Building Bazley's bound for ¹A₁′, ³E′ and ¹E′ in H₆⁴⁺ (triangle with its midpoints, R = 2 bohr)

Two electrons move in the continuum around fixed nuclei: H(1), H(2) and H(3) form an equilateral triangle of side 2R, and H(4), H(5) and H(6) are the midpoints of the sides opposite them, in that order, where R = 2. In atomic units Ĥ = h₁ + h₂ + 1/r₁₂, with h = −∇²/2 − 1/r_H(1) − 1/r_H(2) − 1/r_H(3) − 1/r_H(4) − 1/r_H(5) − 1/r_H(6). Energies omit the nuclear repulsion, 9·1/2 + 3·1/3.464 + 3·1/4 ≈ 6.116. The point group is D3h, with H(1) at (2.31, 0, 0) and H(4) at (−1.15, 0, 0) and the others placed by symmetry. In each of the sectors ¹A₁′ (totally symmetric), ³E′ (transforming like x) and ¹E′, the levels are E₀ ≤ E₁ ≤ …, with each multiplet counted once. Which configurations carry the lower bound on E₀?

Bounds are rounded outwards (lower ones down, upper ones up). Gaps and percentages come from the printed numbers.

The states of h below −1.1 are counted by the eigenvalues above 1 of its Birman–Schwinger kernel. Expanding that in 1224 Sturmians, with a bound on the rest, shows that eigenvalue number 16 is at most 0.974, so there are only 15: 4×a₁′ + 3×e′ + 2×a₂″ + e″ + a₂′. Gaussian orbitals |i⟩ approximate those, and 3×a₁′ + 2×e′ + e″ + a₂′ more, marked °, allow for correlation. Bounds on their residuals prove h ≥ Σ eᵢ|i⟩⟨i| − 1.1(1 − P), where P projects on all 25. These are the main ones used below, with their radius about the centre of charge, their mean inverse distance from each kind of centre (which shows where they sit) and their e:

orbital | √⟨r²⟩ | ⟨1/r_H(1)⟩ | ⟨1/r_H(4)⟩ | e
1a₁′ | 1.46 | 0.45 | 0.78 | −3.0402
1e′ | 1.94 | 0.50 | 0.66 | −2.4692
2a₁′ | 2.55 | 0.55 | 0.48 | −1.9097
2e′ | 2.36 | 0.52 | 0.57 | −1.9031
1a₂″ | 2.1 | 0.37 | 0.51 | −1.9026
1e″ | 2.8 | 0.35 | 0.41 | −1.4426
3a₁′ | 3.0 | 0.34 | 0.38 | −1.4136
3e′ | 3.3 | 0.34 | 0.41 | −1.3507
5a₁′° | 3.1 | 0.40 | 0.47 | −1.0210
4e′° | 3.0 | 0.44 | 0.55 | −1.0004
5e′° | 3.0 | 0.50 | 0.48 | −0.9198

Without repulsion a configuration has its bare energy, the sum of its e. A state with an electron outside P is only known to lie above −3.0402 − 1.1 = −4.1402, a ceiling on every bound from these orbitals. Bazley's projection restores part of the repulsion: by Cauchy–Schwarz, 1/r₁₂ is at least the operator that is (Q r₁₂ Q)⁻¹ on a set Q of configurations and 0 elsewhere, so that replacement lowers every level. A bound is set either by an eigenvalue of the matrix inside Q or by something left outside. Q starts from the lowest configuration. Each later step adds the lowest one outside if that holds the bound down, and otherwise the one that gains most at that step. The first few give a certificate: with their bare energies D on a diagonal and a rounded matrix M ≥ Q r₁₂ Q, completing squares in D + M⁻¹ − x leaves as many negative ones as there are eigenvalues below x. That is done with the exact M⁻¹ and shown rounded, without terms under 0.0005, and rounding M and x can leave it a little below the table's row for the same configurations. The conclusions use each table's last row, and not these short certificates.

¹A₁′ has 7·8/2 (a₁′⊗a₁′) + 5·6/2 (e′⊗e′) + 2·3/2 (a₂″⊗a₂″) + 2·3/2 (e″⊗e″) + 2·3/2 (a₂′⊗a₂′) = 52 configurations. From above, 128 correlated Gaussians give −5.4751, which leaves 0.6053 to recover from bare (1a₁′)².

added to Q | its bare energy | bound set by | E₀ ≥ | recovered
(1a₁′)² | −3.0402 − 3.0402 = −6.0804 | Q's matrix | −5.5515 | 87.4%
(1e′)² | −2.4692 − 2.4692 = −4.9384 | Q's matrix | −5.5318 | 90.6%
1a₁′ 2a₁′ | −3.0402 − 1.9097 = −4.9499 | Q's matrix | −5.5194 | 92.7%
1a₁′ 5a₁′° | −3.0402 − 1.0210 = −4.0612 | Q's matrix | −5.5159 | 93.3%
1a₁′ 3a₁′ | −3.0402 − 1.4136 = −4.4538 | Q's matrix | −5.5125 | 93.8%
1e′ 3e′ | −2.4692 − 1.3507 = −3.8199 | Q's matrix | −5.5100 | 94.2%
(1a₂″)² | −1.9026 − 1.9026 = −3.8052 | Q's matrix | −5.5078 | 94.6%
all 52 |  | Q's matrix | −5.4931 | 97.0%

For the first three, with x = −5.521:

rows of M | rows of M⁻¹, to four decimals | diagonal of D + M⁻¹ − x
1.892  −0.528  0.490 | 0.5807  0.1073  −0.0859 | 0.0213
−0.528  2.437  −0.526 | 0.1073  0.4485  0.0690 | 1.0311
0.490  −0.526  2.656 | −0.0859  0.0690  0.4060 | 0.9771

The quadratic form is about 1.031(v₂ + 0.104v₁ + 0.067v₃)² + 0.973(v₃ − 0.096v₁)² + 0.0013v₁². Outside Q nothing is below 1a₁′ 3a₁′ at −4.4538, so E₀ ≥ −5.521, against the table's −5.5194.

³E′ has 7·5 (a₁′⊗e′) + 5·4/2 (e′⊗e′) + 5·2 (e′⊗a₂′) + 2·2 (a₂″⊗e″) + 2·1/2 (e″⊗e″) = 60 configurations. From above, 128 correlated Gaussians give −5.0929, which leaves 0.4165 to recover from bare 1a₁′ 1e′.

added to Q | its bare energy | bound set by | E₀ ≥ | recovered
1a₁′ 1e′ | −3.0402 − 2.4692 = −5.5094 | Q's matrix | −5.1271 | 91.8%
1e′ 2a₁′ | −2.4692 − 1.9097 = −4.3789 | Q's matrix | −5.1174 | 94.1%
1e′ 2e′ | −2.4692 − 1.9031 = −4.3723 | Q's matrix | −5.1123 | 95.3%
1a₁′ 3e′ | −3.0402 − 1.3507 = −4.3909 | Q's matrix | −5.1087 | 96.2%
1e′ 5a₁′° | −2.4692 − 1.0210 = −3.4902 | Q's matrix | −5.1069 | 96.6%
2a₁′ 3e′ | −1.9097 − 1.3507 = −3.2604 | Q's matrix | −5.1061 | 96.8%
1a₁′ 5e′° | −3.0402 − 0.9198 = −3.9600 | Q's matrix | −5.1054 | 97.0%
all 60 |  | Q's matrix | −5.0984 | 98.7%

For the first three, with x = −5.116:

rows of M | rows of M⁻¹, to four decimals | diagonal of D + M⁻¹ − x
2.63  −0.54  −0.40 | 0.4011  0.0640  0.0508 | 0.0077
−0.54  3.20  0.23 | 0.0640  0.3245  −0.0171 | 1.0616
−0.40  0.23  2.87 | 0.0508  −0.0171  0.3569 | 1.1006

The quadratic form is about 1.101(v₃ + 0.046v₁ − 0.016v₂)² + 1.061(v₂ + 0.061v₁)² + 0.0014v₁². Outside Q nothing is below 1a₁′ 2e′ at −4.9433, so E₀ ≥ −5.116, against the table's −5.1123.

¹E′ has 7·5 (a₁′⊗e′) + 5·6/2 (e′⊗e′) + 5·2 (e′⊗a₂′) + 2·2 (a₂″⊗e″) + 2·3/2 (e″⊗e″) = 67 configurations. From above, 128 correlated Gaussians give −4.9018, which leaves 0.6076 to recover from bare 1a₁′ 1e′.

added to Q | its bare energy | bound set by | E₀ ≥ | recovered
1a₁′ 1e′ | −3.0402 − 2.4692 = −5.5094 | Q's matrix | −4.9742 | 88.1%
1e′ 2e′ | −2.4692 − 1.9031 = −4.3723 | Q's matrix | −4.9580 | 90.8%
1a₁′ 3e′ | −3.0402 − 1.3507 = −4.3909 | Q's matrix | −4.9466 | 92.6%
1a₁′ 5e′° | −3.0402 − 0.9198 = −3.9600 | Q's matrix | −4.9435 | 93.1%
1e′ 4e′° | −2.4692 − 1.0004 = −3.4696 | 1a₁′ 2e′ | −4.9433 | 93.2%
1a₁′ 2e′ | −3.0402 − 1.9031 = −4.9433 | Q's matrix | −4.9406 | 93.6%
1a₂″ 1e″ | −1.9026 − 1.4426 = −3.3452 | (1e′)² | −4.9384 | 94.0%
all 67 |  | Q's matrix | −4.9256 | 96.1%

For the first three, with x = −4.948:

rows of M | rows of M⁻¹, to four decimals | diagonal of D + M⁻¹ − x
1.869  −0.495  −0.459 | 0.5792  0.0985  0.0734 | 0.0178
−0.495  2.766  0.195 | 0.0985  0.3798  −0.0086 | 0.9555
−0.459  0.195  3.360 | 0.0734  −0.0086  0.3081 | 0.8652

The quadratic form is about 0.955(v₂ + 0.103v₁ − 0.009v₃)² + 0.865(v₃ + 0.086v₁)² + 0.0012v₁². Outside Q nothing is below 1a₁′ 2e′ at −4.9433, so E₀ ≥ −4.948, against the table's −4.9466.

Taking out of the full Q every configuration with an orbital of one symmetry lowers the bounds by:

orbitals | ¹A₁′ | ³E′ | ¹E′
a₁′ | 0.5873 (to bare (1a₁′)²) | 0.4110 (to bare 1a₁′ 1e′) | 0.5838 (to bare 1a₁′ 1e′)
e′ | 0.0261 | 0.4110 (to bare 1a₁′ 1e′) | 0.5838 (to bare 1a₁′ 1e′)
a₂″ | 0.0040 | 0.0012 | 0.0042
e″ | 0.0009 | 0.0012 | 0.0042
a₂′ | 0.0001 | 0.0003 | 0.0010

The full bounds took 23 s. In the vector that attains each (uncertified), the slack comes from the projected repulsion and from replacing h by e. Those two parts reach from the unrounded bound up to that vector's own true energy, and so need not add up to the gap to the Gaussians' upper bound. That gap is also given relative to the ionization energy (the ion's ground energy, from a separate trial function, less this level's upper bound: −3.040 + 5.475 = 2.435 for ¹A₁′, −3.040 + 5.092 = 2.052 for ³E′, −3.040 + 4.901 = 1.861 for ¹E′).

sector | leading weights | true − projected repulsion | ⟨h₁ + h₂⟩ − bare | gap
¹A₁′ | (1a₁′)² 0.962, (1e′)² 0.018, 1a₁′ 2a₁′ 0.015 | 0.5637 − 0.5407 = 0.0230 | 0.0008 | 0.0180 (0.74%)
³E′ | 1a₁′ 1e′ 0.986, 1e′ 2a₁′ 0.0051, 1e′ 2e′ 0.0028 | 0.4013 − 0.3959 = 0.0054 | 0.0009 | 0.0055 (0.27%)
¹E′ | 1a₁′ 1e′ 0.940, 1a₁′ 2e′ 0.026, 1e′ 2e′ 0.015 | 0.5625 − 0.5303 = 0.0322 | 0.0013 | 0.0238 (1.3%)